Bound states of a waveguide junction with three leads

· ← A · · B ·
· · C D · E ·
F G H I J K L
· M · N · · ↓
← O · · · · ·

A to O are unit squares. Each arrow continues its row or column to infinity. With hard walls, bound the eigenvalues λₙ of −∇² below the continuum.

Bounds are rounded outwards (lower ones down, upper ones up). Gaps and binding energies come from the printed numbers.

The leads are 1 wide, so the continuum's edge is π² = 9.869604. Hersch's method gives each shared border its own number p, and adds p∫ψ² over that border to the energy on one side and −p∫ψ² on the other, which changes nothing in total. Each piece then separates into intervals with these Robin coefficients at their ends (∞ at walls), and λ₁ is at least the lowest piece's level. The table gives each interval's two coefficients and its ground state, with rounded constants and coordinates measured within the piece, and adds up the exact levels, each rounded down.

piece | x ends: ground state | y ends: ground state | level ≥
A | (2.51, ∞): sin(2.38(1−x)) | (−1.6, ∞): sinh(1.43(1−y)) | 5.67 − 2.04 = 3.63
B | (∞, ∞): sin(πx) | (−2.5, ∞): sinh(2.46(1−y)) | 9.86 − 6.08 = 3.78
C | (∞, 0.3): sin(1.74x) | (−0.3, 1.6): sin(0.752(1−y) + 0.44) | 3.03 + 0.56 = 3.59
D | (−0.3, ∞): sin(1.35(1−x)) | (−0.3, ∞): sin(1.35(1−y)) | 1.82 + 1.82 = 3.64
E | (∞, ∞): sin(πx) | (−2.5, 2.5): exp(−2.5y) | 9.86 − 6.25 = 3.61
F | (∞, −2.5): sinh(2.46x) | (∞, ∞): sin(πy) | −6.08 + 9.86 = 3.78
G | (2.5, −1.5): sinh(1.46x + 0.67) | (2.5, ∞): sin(2.38(1−y)) | −2.13 + 5.66 = 3.53
H | (1.5, −0.3): sin(0.728x + 0.45) | (∞, 0.3): sin(1.74y) | 0.53 + 3.03 = 3.56
I | (0.3, 2.5): sin(1.31(1−x) + 0.48) | (2.5, 0.3): sin(1.31y + 0.48) | 1.72 + 1.72 = 3.44
J | (−2.5, 1.4): cosh(2.51(1−x) + 0.63) | (∞, ∞): sin(πy) | −6.30 + 9.86 = 3.56
K | (−1.4, 1.6): sinh(1.39(1−x) + 1.3) | (∞, 2.5): sin(2.38y) | −1.93 + 5.66 = 3.73
L | (−1.6, ∞): sinh(1.43(1−x)) | (2.51, ∞): sin(2.38(1−y)) | −2.04 + 5.67 = 3.63
M | (∞, ∞): sin(πx) | (1.6, −2.5): cosh(2.51y + 0.76) | 9.86 − 6.29 = 3.57
N | (∞, ∞): sin(πx) | (∞, −2.5): sinh(2.46y) | 9.86 − 6.08 = 3.78
O | (2.51, ∞): sin(2.38(1−x)) | (∞, −1.6): sinh(1.43y) | 5.67 − 2.04 = 3.63

The leads at A, L and O, with p = −2.51, have π² − 2.51² ≥ 3.56. So λ₁ ≥ 3.44.

Cutting off a lead 1.5 widths down with a Robin wall of coefficient κ leaves a tail that costs at least its threshold minus κ². So λₙ is at least the smaller of that and the cut region's n-th level, which finite elements bound by Lehmann–Goerisch. The same functions, with tails that decay at the rate κ, give upper bounds. Binding is the edge minus the upper bound.

n | κ | lower | upper | binding/edge | gap/binding
1 | 2.421 | 4.00632 | 4.00635 | 59.4% | 0.00051%
2 | 1.528 | 7.53295 | 7.53314 | 23.7% | 0.0081%
3 | 1.443 | 7.78653 | 7.78676 | 21.1% | 0.011%
4 | 1.325 | 8.11076 | 8.11105 | 17.8% | 0.016%
5 | 0.7207 | 9.34994 | 9.35003 | 5.26% | 0.017%
6 | 0.3761 | 9.72790 | 9.72801 | 1.43% | 0.078%

Neumann cuts at the arrows' tails leave level 7 at or above 10.13, so exactly six levels lie below the edge. The maps give the trial probabilities in percent (uncertified), with the sign of ψ, or ± where both signs matter.

n = 1, with under 1% in the leads:
 ·  ·  1  ·  · <1  ·
 ·  · 22 19  · <1  ·
<1  1 24 31  1 <1 <1
 · <1  ·  1  ·  ·  ·
 · <1  ·  ·  ·  ·  ·

n = 2, with 2% in the leads:
  ·   ·  −2   ·   ·  <1   ·
  ·   ·  −5  ±1   ·  +7   ·
 −1  −9  −4 +12 +10 +32 +11
  ·  −2   ·  +2   ·   ·   ·
  ·  <1   ·   ·   ·   ·   ·

n = 3, with 2% in the leads:
  ·   ·  <1   ·   ·  <1   ·
  ·   ·  +1  −1   ·  +5   ·
 +4 +32  +8  −7  ±1 +19  +8
  ·  +9   ·  −1   ·   ·   ·
  ·  +2   ·   ·   ·   ·   ·

n = 4, with 4% in the leads:
  ·   · +14   ·   ·  <1   ·
  ·   · +24  +4   ·  +1   ·
 −2 −13  ±3 −17  −2  +4  +2
  ·  −5   ·  −4   ·   ·   ·
  ·  −1   ·   ·   ·   ·   ·

n = 5, with 34% in the leads:
  ·   ·  +4   ·   ·  <1   ·
  ·   ·  ±1  +1   ·  <1   ·
 <1  −2  −5  +1  +1  <1  <1
  · +11   ·  <1   ·   ·   ·
  · +40   ·   ·   ·   ·   ·

n = 6, with 48% in the leads:
  ·   · +20   ·   ·  <1   ·
  ·   ·  ±4  −1   ·  <1   ·
 +1  +4  −3  +6  +4  <1  −2
  ·  ±1   ·  +2   ·   ·   ·
  ·  −4   ·   ·   ·   ·   ·